Two-electron density-matrix bounds for quintet TcO⁺, (12e, 10o)

The bond length is set to 1.68 Å. H is the Coulomb Hamiltonian of 12 electrons in the 10 natural orbitals of a ⁵A₁ CASSCF/def2-SVP (core potential on Tc) solution, with 5 inner orbitals (3 a₁, 1 b₁, 1 b₂) kept full. This finite model is defined by its integrals in double precision, and its lower bounds say nothing about the continuum.

Orbitals (C2v labels; main atomic weights; outer means beyond the valence shells):
1 (a₁): O 2sσ
2 (b₁), 3 (b₂): π; O 2p 67%, Tc 4d 33%
4 (a₁): σ; O 2p 60%, Tc 4d 36%
5 (b₁), 6 (b₂): π*; Tc 4d 67%, O 2p 32%
7 (a₁), 8 (a₂): Tc 4dδ
9 (a₁): σ*; Tc 4d 55%, O 2p 38%
10 (a₁): outer O sσ

The determinant Φ with occupations |2222111100⟩ and unpaired spins up lies at −154.5212 hartree. E is H's lowest quintet eigenvalue, in millihartree (mEh) from there, and −E will be called the correlation energy. How closely does each positivity condition bound E, and what does it forbid?

Energy bounds are rounded outwards (lower ones down, upper ones up). The gaps and percentages that follow come from the printed numbers, and are rounded down where marked ≥.

⟨H⟩ is linear in the one- and two-electron density matrices (the moments), so its minimum under conditions that every state obeys is a lower bound, here certified in interval arithmetic. The minimizing moments are called the optimum. With annihilators a, occupations n = a†a and their total N, ⟨B†B⟩ ≥ 0 for any linear combination B of monomials aa (D), a†a† (Q) or a†a (G). For aaa (T1) or a†aa (T2), the three-electron terms cancel in ⟨B†B + BB†⟩ ≥ 0. T2′ is ⟨B†B + CC†⟩ ≥ 0, where C is of type a†aa and B adds single annihilators to it. The moments are averaged over the quintet (Ψ's below, too), and obey the sum rules ⟨S²⟩ = 6 and ⟨X(N − 12)⟩ = 0 for X = 1 or a†a. So the 12 electrons form 18 singlet and 48 triplet pairs, and the 8 holes 7 and 21. The 755 distinct moments fill blocks of these sizes.
operators | A₁ | A₂ | B₁ | B₂
D, Q, spin 0 | 22 | 9 | 12 | 12
D, Q, spin 1 | 12 | 9 | 12 | 12
G, spin 0 | 34 | 18 | 24 | 24
G, spin 1 | 34 | 18 | 24 | 24
T1, spin 1/2 | 93 | 73 | 82 | 82
T1, spin 3/2 | 24 | 32 | 32 | 32
T2, spin 1/2 | 284 | 220 | 248 | 248
T2, spin 3/2 | 117 | 105 | 114 | 114

H couples Φ by V = 204 mEh to a function with occupations |2121211110⟩ that lies Δ = 927 above it, so those two alone reach about Δ/2 − √(V² + Δ²/4) = −43. Full CI (2,070 ⁵A₁ functions) gives a state Ψ with the leading weights |2222111100⟩ 0.902, |2121211110⟩ 0.022, |2211121110⟩ 0.022, |2220111120⟩ 0.021, |2112221100⟩ 0.010, |2221111110⟩ 0.010 and occupations 1.992, 1.962, 1.962, 1.892, 1.037, 1.037, 1.000, 1.000, 0.110, 0.008. Ψ proves E ≤ −129.61 and is numerically exact, so a lower bound's gap to that is its own slack. Among cheaper upper bounds, CISD (207 functions) gives −117.8, CISDT (843 functions) gives −125.1 and CISDTQ (1,677 functions) gives −129.19, with excitations counted by orbital occupations.

In the ladder, Pauli caps each spin orbital at one electron. An eigenvalue is the least value of a condition's mean square over B with coefficients of norm 1, and the last column has those below −10⁻⁵ of the next two conditions, at each optimum.
conditions | E ≥ | gap | gap over −E | seconds | eigenvalues
D | −12997 | 12867.39 | 9928% | 0.4 | Q −5.0, G −21
D+Pauli | −10278 | 10148.39 | 7830% | 0.5 | Q −1.0, G −7.6
DQ | −2167 | 2037.39 | 1572% | 0.7 | G −2.7, T1 −0.50
DG | −227.7 | 98.09 | 76% | 0.9 | Q −0.21, T1 −0.21
DQG | −161.6 | 31.99 | 25% | 1.2 | T1 −0.030, T2 −0.051
DQG+T1 | −148.68 | 19.07 | 15% | 2.6 | T2 −0.017, T2′ −0.022
DQG+T2 | −137.92 | 8.31 | 6.4% | 15 | T1 −0.0028, T2′ −0.0059
DQG+T1+T2 | −137.67 | 8.06 | 6.2% | 18 | T2′ −0.0046
DQG+T1+T2′ | −134.55 | 4.94 | 3.8% | 20 | –

D alone lets orbital 1 [O 2sσ] hold 4.99 electrons, and Pauli closes 21% of the D gap.

The D+Pauli optimum violates Q, for example on orbital 1 [O 2sσ]. For B = a†₁↑a†₁↓, B†B = (1−n₁↑)(1−n₁↓) = 1 − n₁↑ − n₁↓ + n₁↑n₁↓ has the mean 0.001 in Ψ, but −0.838 in that optimum. In all, Q closes 80% of the D+Pauli gap. Imposing this inequality alone gives E ≥ −10219, or 0.7% of the gain from Q.

The DQ optimum violates G, for example on orbitals 2, 3 [π] and 7, 8 [Tc 4dδ]. Take B₁ = a†₃↑a₈↑ and B₂ = a†₂↑a₇↑.
rounded mean of | Ψ | DQ
B₁†B₁ = (1−n₃↑)n₈↑ = n₈↑ − n₃↑n₈↑ | 0.007 | −0.045
B₂†B₂ = (1−n₂↑)n₇↑ = n₇↑ − n₂↑n₇↑ | 0.007 | −0.045
B₁†B₂ = a†₈↑a₃↑a†₂↑a₇↑ = −a†₂↑a†₈↑a₇↑a₃↑ | 0.000 | −0.415
The last column's −0.045 for B₁ is already impossible, and the cross term makes it worse. For B = B₁ + B₂, ⟨B†B⟩ = −0.045 − 0.045 − 2×0.415 = −0.920, against 0.014 in Ψ. In all, G closes 98% of the DQ gap. Imposing this 2×2 block alone gives E ≥ −2164, or 0.1% of the gain from G. All of G on these 4 orbitals gives E ≥ −2145, or 1.1% of that gain.

The DG optimum violates Q, for example on orbitals 2 [π] and 5 [π*]. Take B₁ = a†₅↑a†₅↓ and B₂ = a†₂↑a†₂↓.
rounded mean of | Ψ | DG
B₁†B₁ = (1−n₅↑)(1−n₅↓) = 1 − n₅↑ − n₅↓ + n₅↑n₅↓ | 0.000 | 0.116
B₂†B₂ = (1−n₂↑)(1−n₂↓) = 1 − n₂↑ − n₂↓ + n₂↑n₂↓ | 0.000 | −0.011
B₁†B₂ = a₅↓a₅↑a†₂↑a†₂↓ = a†₂↑a†₂↓a₅↓a₅↑ | 0.000 | −0.152
The last column's −0.011 for B₂ is already impossible, and the cross term makes it worse. For B = B₁ + B₂, ⟨B†B⟩ = 0.116 − 0.011 − 2×0.152 = −0.199, against 0.000 in Ψ. In all, Q closes 67% of the DG gap. Imposing this 2×2 block alone gives E ≥ −224.7, or 4.5% of the gain from Q. All of Q on these 2 orbitals gives E ≥ −221.4, or 9.5% of that gain.

The DQG optimum violates T1, for example on orbitals 4 [σ], 5 [π*] and 9 [σ*]. Take B₁ = a₉↑a₅↑a₄↓ and B₂ = a₉↑a₅↓a₄↑ (braces are anticommutators).
rounded mean of | Ψ | DQG
{B₁†, B₁} = n₄↓n₅↑n₉↑ + (1−n₄↓)(1−n₅↑)(1−n₉↑) = 1 − n₄↓ − n₅↑ − n₉↑ + n₄↓n₅↑ + n₄↓n₉↑ + n₅↑n₉↑ | 0.027 | 0.015
{B₂†, B₂} = n₄↑n₅↓n₉↑ + (1−n₄↑)(1−n₅↓)(1−n₉↑) | 0.004 | 0.001
{B₁†, B₂} = [n₉↑ + (1−n₉↑)]a†₄↓a†₅↑a₅↓a₄↑ = a†₄↓a†₅↑a₅↓a₄↑ | 0.000 | 0.016
In the last column the cross term's size exceeds the Cauchy–Schwarz limit √(0.015×0.001) = 0.004. For B = B₁ − B₂, ⟨B†B + BB†⟩ = 0.015 + 0.001 − 2×0.016 = −0.016, against 0.031 in Ψ. In all, T1 closes 40% of the DQG gap. Imposing this 2×2 block alone gains next to nothing. All of T1 on these 3 orbitals gives E ≥ −161.1, or 3.9% of the gain from T1.

The DQG optimum violates T2, for example on orbitals 4 [σ], 5 [π*] and 9 [σ*]. Take B₁ = a†₅↓a₉↑a₄↓ and B₂ = a†₅↑a₉↑a₄↑.
rounded mean of | Ψ | DQG
{B₁†, B₁} = n₄↓(1−n₅↓)n₉↑ + (1−n₄↓)n₅↓(1−n₉↑) = n₅↓ − n₄↓n₅↓ + n₄↓n₉↑ − n₅↓n₉↑ | 0.027 | 0.012
{B₂†, B₂} = n₄↑(1−n₅↑)n₉↑ + (1−n₄↑)n₅↑(1−n₉↑) | 0.004 | −0.001
{B₁†, B₂} = −[n₉↑ + (1−n₉↑)]a†₄↓a†₅↑a₅↓a₄↑ = −a†₄↓a†₅↑a₅↓a₄↑ | 0.000 | −0.016
The last column's −0.001 for B₂ is already impossible, and the cross term makes it worse. For B = B₁ + B₂, ⟨B†B + BB†⟩ = 0.012 − 0.001 − 2×0.016 = −0.021, against 0.031 in Ψ. In all, T2 closes 74% of the DQG gap. Imposing this 2×2 block alone gives E ≥ −161.3, or 1.3% of the gain from T2. All of T2 on these 3 orbitals gives E ≥ −161.1, or 2.1% of that gain.

The DQG+T1 optimum violates T2, for example on orbitals 2 [π], 5 [π*] and 7 [Tc 4dδ]. Take B₁ = a†₇↓a₅↓a₂↑ and B₂ = a†₇↑a₅↑a₂↑.
rounded mean of | Ψ | DQG+T1
{B₁†, B₁} = n₂↑n₅↓(1−n₇↓) + (1−n₂↑)(1−n₅↓)n₇↓ = n₇↓ + n₂↑n₅↓ − n₂↑n₇↓ − n₅↓n₇↓ | 0.173 | 0.159
{B₂†, B₂} = n₂↑n₅↑(1−n₇↑) + (1−n₂↑)(1−n₅↑)n₇↑ | 0.167 | 0.145
{B₁†, B₂} = −[n₂↑ + (1−n₂↑)]a†₅↓a†₇↑a₇↓a₅↑ = −a†₅↓a†₇↑a₇↓a₅↑ | −0.160 | −0.158
In the last column the cross term's size exceeds the Cauchy–Schwarz limit √(0.159×0.145) = 0.152. For B = B₁ + B₂, ⟨B†B + BB†⟩ = 0.159 + 0.145 − 2×0.158 = −0.012, against 0.020 in Ψ. In all, T2 closes 58% of the DQG+T1 gap. Imposing this 2×2 block alone gives E ≥ −148.65, or 0.3% of the gain from T2. All of T2 on these 3 orbitals gives E ≥ −148.57, or 1.0% of that gain.

T2′ closes 39% of the DQG+T1+T2 gap. Its eigenvalue −0.0046 at that optimum belongs to B = 0.78 a₄↑ − 0.22 n₉↑a₄↑ + 0.15 a†₄↓a₉↓a₉↑ − 0.15 n₉↓a₄↑ + 0.14 a†₂↓a₉↑a₅↓ + …

The optima's moments, here and above, are uncertified. In this selection, n with no arrow counts both spins, and S is an orbital's spin.
rounded mean of | Ψ | DQG+T1+T2′ | DQG+T1 | DQG | DQ
n₁ | 1.992 | 1.992 | 1.991 | 1.990 | 1.913
n₂, n₃ | 1.962 | 1.951 | 1.933 | 1.940 | 1.259
n₄ | 1.892 | 1.877 | 1.884 | 1.857 | 1.204
n₅, n₆ | 1.037 | 1.028 | 1.011 | 1.004 | 1.260
n₇, n₈ | 1.000 | 1.018 | 1.032 | 1.048 | 1.000
n₉ | 0.110 | 0.128 | 0.165 | 0.158 | 0.845
n₁₀ | 0.008 | 0.008 | 0.011 | 0.012 | 0.999
a†₉↑a†₉↓a₄↓a₄↑ | −0.142 | −0.148 | −0.168 | −0.176 | −0.202
a†₁₀↑a†₁₀↓a₁↓a₁↑ | −0.024 | −0.025 | −0.032 | −0.037 | −0.008
a†₉↑a†₉↓a₁↓a₁↑ | −0.021 | −0.022 | −0.027 | −0.028 | 0.010
S₇·S₈ | 0.250 | 0.237 | 0.228 | 0.215 | 0.000
S₅·S₇ | 0.240 | 0.234 | 0.236 | 0.238 | 0.180

So −134.55 ≤ E ≤ −129.61. CISD provably holds at least 117.8/161.6 ≥ 72.8% of the correlation energy by DQG, and 117.8/134.55 ≥ 87.5% by DQG+T1+T2′.